Lattice gas on the hcp lattice, with a hard core, V₂ and V₄

The infinite hcp lattice consists of the integer points (x, y, z) with x − y ≡ 0 mod 3 for even z and x − y ≡ 1 mod 3 for odd z, with metric R² = x² + xy + y² + 2z². Each site has an occupation n = 0 or 1, and H = Σ V nᵢnⱼ, counting each pair once, with couplings labelled by symmetry class. No two particles may form a pair of class 1 or 1′.

class | R² | example | pairs per site
1 | 3 | (0,0,0) to (1,1,0), Δz = 0 | 3
1′ | 3 | (0,0,0) to (1,0,1), Δz = ±1 | 3
2 | 6 | (0,0,0) to (0,2,1) | 3
4 | 9 | (0,0,0) to (2,1,1), Δz = ±1 | 6

Bound the least energy per site E₀ at each density θ from 0 to close packing, for (V₂, V₄) = (12, 1) and (6, −5).

With spatial averages θ = ⟨n⟩ and P = ⟨nᵢnⱼ⟩, the energy per site is E = 3V₂P₂ + 6V₄P₄. An inequality that holds in every state of a small cluster can be averaged over all the cluster's symmetry images. That makes it a linear constraint on these moments in any configuration, periodic or not. Below, a, b, c, … are the values on a cluster's sites, in order, and brackets give the classes of their pairs. Coexisting domains of two structures attain the chord between their points (θ, E). Kanamori's method proves a chord to be E₀ by writing E minus the chord as a sum of nonnegative terms.

For (12, 1), E = 36P₂ + 6P₄. A search of periodic cells suggests these structures, with moments (θ, P₂, P₄):
I: the empty lattice; (0, 0, 0); E = 0
II: particles only where 2x + 3z ≡ 0 mod 6 (6-site cell, space group P-62m); (1/6, 0, 0); E = 0
III: particles only where y + 2z ≡ 0 mod 4 (8-site cell, space group Pmmn); (1/4, 1/6, 1/12); E = 13/2

Chord I–II is exact, as E = 36P₂ + 6P₄ ≥ 0.
On the 6-site cluster a (0,0,0), b (1,1,0), c (−1,2,0), d (1,0,1), e (2,1,1), f (0,2,1) [ab, ac, ad, bc, bd, be, bf, cf, de, df, ef excluded; af, cd in class 2; ae, ce in 4], the integer N = a+b+c+d+e+f has ⟨N⟩ = 6θ and ⟨N²⟩ = 6θ + 4P₂ + 4P₄, so (N−1)(N−2) ≥ 0 gives L₁ = 1 − 6θ + 2P₂ + 2P₄ ≥ 0.
On the regular octahedron a (0,0,0), b (1,1,0), c (−1,2,0), d (1,0,1), e (−1,1,1), f (0,2,1) [ab, ac, ad, ae, bc, bd, bf, ce, cf, de, df, ef excluded; af, be, cd in 2], N = a+b+c+d+e+f has ⟨N⟩ = 6θ and ⟨N²⟩ = 6θ + 6P₂, so (N−1)(N−2) ≥ 0 gives L₂ = 1 − 6θ + 3P₂ ≥ 0.
Chord II–III is exact, as E − (78θ − 13) = 3L₁ + 10L₂ ≥ 0.
On (0,0,0), (2,1,1), (0,2,1) [bc excluded; ac in 2; ab in 4], (b+c−a)(b+c−a−1) ≥ 0 gives L₃ = θ − P₂ − P₄ ≥ 0.
Also 1/4 − θ = (1/4)L₁ + (1/2)L₃, so III is close-packed.

So at chemical potential μ the ground state has θ = 1/6 for 0 < μ < 78. A linear program at fixed θ also bounds E₀, starting from the range that the one-site moment leaves each term alone (Fréchet's inequalities). The table gives its bound at the θ of II and III as larger clusters are admitted, and the worst gap there, relative to |E| = 13/2 of III.

θ | 1/6 | 1/4 | gap
each term alone (Fréchet) | 0 | 0 | 100%
plus L on ≤ 3 sites | 0 | 0 | 100%
plus L on ≤ 6 sites | 0 | 13/2 | 0

For (6, −5), E = 18P₂ − 30P₄. The candidates are:
I: θ = 0, E = 0
IV: particles only where 4x − y ≡ 0, 7 mod 18 (12-site cell, space group P2₁/m); (1/6, 0, 1/12); E = −5/2
III: θ = 1/4, E = 1/2

On the tetrahedron a (0,0,0), b (0,3,0), c (1,0,1), d (−1,1,1) [ac, ad, cd excluded; bc, bd in 4; ab in a further class 4′, with R² = 9], N = a−b+c+d has ⟨N⟩ = 2θ and ⟨N²⟩ = 4θ − 4P₄ − 2P₄′, so N(N−1) ≥ 0 gives θ − 2P₄ − P₄′ ≥ 0. On the tetrahedron a (2,−1,0), b (0,0,0), c (3,0,0), d (0,2,1) [ab, ac excluded; bd in 2; ad, cd in 4; bc in 4′], N = a+b+c−d has ⟨N⟩ = 2θ and ⟨N²⟩ = 4θ − 2P₂ − 4P₄ + 2P₄′, so N(N−1) ≥ 0 gives θ − P₂ − 2P₄ + P₄′ ≥ 0. Adding these two cancels P₄′ and leaves L₄ = 2θ − P₂ − 4P₄ ≥ 0.
Chord I–IV is exact, as E + 15θ = (15/2)L₄ + (51/2)P₂ ≥ 0.
Chord IV–III is exact, as E − (36θ − 17/2) = (17/2)L₂ + (15/2)L₄ ≥ 0.
So θ = 1/6 for −15 < μ < 36. At θ = 1/6 the linear program's bound, with Fréchet's inequalities always kept, drops from −5/2 to −5 without L₄. No other single L matters there.

The searches whose results were kept took 0.07 s, with candidate clusters and inequalities already listed.